Certified correlations of a spin-½ Heisenberg strip with four sites, one triangle and one hexagon per cell

Each cell n ∈ ℤ has spins aₙ, bₙ, cₙ and dₙ of length ½ (ħ = 1), and

H = Σₙ [0.5 (aₙ·bₙ + bₙ·cₙ) + aₙ·cₙ + bₙ·dₙ + 0.25 (cₙ·aₙ₊₁ + dₙ·dₙ₊₁)].

Bound the mean of O = aₙ·bₙ, averaged over n, in every ground state, and then other correlations.

Bounds, including those on probabilities, are rounded outwards (lower ones down, upper ones up). Widths and probabilities come from the printed bounds.

The spectrum of O runs from −0.75 to 0.25. A matrix-product state of bond dimension χ = 48 has energy at most U = −1.51284 per cell. A ground state of H is a trial state for H + tΣₙO, so if that operator's energy is at least L(t), then t⟨O⟩ ≥ L(t) − U.

For t = 0.25, that operator is the sum of the translates of

K = 0.75 a₂·b₂ + 0.5 b₂·c₂ + a₂·c₂ + b₂·d₂ + 0.25 c₁·a₂ + 0.25 d₁·d₂.

The sectors of K begin at −1.532 for total spin 0, −1.5382 for 1, −0.681 for 2 and 0.9375 for 3. So ⟨O⟩ ≥ (−1.539 + 1.51284)/0.25 ≥ −0.105.

For t = −0.5, take

K = 0.5 b₂·c₂ + a₂·c₂ + b₂·d₂ + 0.25 c₁·a₂ + 0.25 d₁·d₂.

The sectors of K begin at −1.565 for total spin 0, −1.551 for 1, −0.601 for 2 and 0.75 for 3. The lowest is a root of 128λ⁴ + 224λ³ − 24λ² − 86λ + 15. So ⟨O⟩ ≤ (−1.565 + 1.51284)/(−0.5) ≤ 0.105.

Averaged over translations, any state's density matrix on the consecutive sites d₁, a₂, b₂, c₂, d₂, a₃, b₃, c₃, d₃, a₄, b₄ (written d₁…b₄) has equal marginals on its first and last seven spins. Minimizing the energy over all such matrices, at round values of t picked with hindsight from the optimization below, gives:

t | L(t) | ⟨O⟩
−0.1 | −1.5147 | ≤ 0.019
−0.05 | −1.5139 | ≤ 0.022
−0.02 | −1.51361 | ≤ 0.039
0.05 | −1.5140 | ≥ −0.024
0.1 | −1.5150 | ≥ −0.022
0.2 | −1.5190 | ≥ −0.031

With t optimized for each side (in places only coarsely), and shown rounded, the interval closes as follows. Each row rests on separate certificates, which are not printed. Widths are fractions of the operator's spectral range.

best cluster tried of each length, by L(0) | L(0) | best t found (lower, upper) | ⟨O⟩ | width | time
c₁…d₂ | −1.528 | 0.31, −0.39 | −0.092 to 0.079 | 17% | 0.08 s
c₁…a₃ | −1.528 | 0.32, −0.39 | −0.091 to 0.077 | 17% | 0.1 s
a₁…d₂ | −1.528 | 0.32, −0.39 | −0.090 to 0.077 | 17% | 0.1 s
c₁…c₃ | −1.5204 | 0.233, −0.272 | −0.064 to 0.057 | 12% | 0.3 s
b₁…c₃ | −1.51383 | 0.087, −0.092 | −0.024 to 0.021 | 4.5% | 1 s
d₁…b₄ | −1.51358 | 0.075, −0.10 | −0.021 to 0.019 | 4.0% | 11 s

Without any U, d₁…b₄ allows −0.75 to 0.25; with U = −0.656 (χ = 1), −0.728 to 0.25; with U = −1.055 (χ = 2), −0.551 to 0.25; with U = −1.5041 (χ = 4), −0.072 to 0.064.

The same method bounds other means. The last two columns, from the density matrix that gives L(0) and from the trial state, are uncertified.

operator | spectral range | proved on d₁…b₄ | width | at L(0) | trial state
aₙ·bₙ | 1 | −0.021 to 0.019 | 4.0% | −0.001 | −0.001
aₙ·cₙ | 1 | −0.746 to −0.733 | 1.3% | −0.741 | −0.742
bₙ·dₙ | 1 | −0.7468 to −0.7373 | 0.95% | −0.7429 | −0.7432
cₙ·aₙ₊₁ | 1 | −0.085 to −0.041 | 4.4% | −0.063 | −0.055
dₙ·dₙ₊₁ | 1 | −0.073 to −0.033 | 4.0% | −0.053 | −0.051
cₙ·dₙ | 1 | −0.019 to 0.020 | 3.9% | 0.001 | 0.001
dₙ·aₙ₊₁ | 1 | −0.018 to 0.016 | 3.4% | −0.0004 | −0.0002
dₙ·bₙ₊₁ | 1 | 0.033 to 0.067 | 3.4% | 0.050 | 0.048
bₙ·aₙ₊₁ | 1 | −0.017 to 0.017 | 3.4% | 0.0003 | 0.0001

These averages over n have consequences. The spins aₙ and cₙ are entangled for at least some n, as −0.733 < −0.25, the limit for separable states, and form a singlet with mean probability 98.3 to 99.6%. The spins bₙ and dₙ are entangled for at least some n, as −0.7373 < −0.25, and form a singlet with mean probability 98.7 to 99.7%. The signs of ⟨aₙ·bₙ⟩, ⟨cₙ·dₙ⟩, ⟨dₙ·aₙ₊₁⟩ and ⟨bₙ·aₙ₊₁⟩ stay open.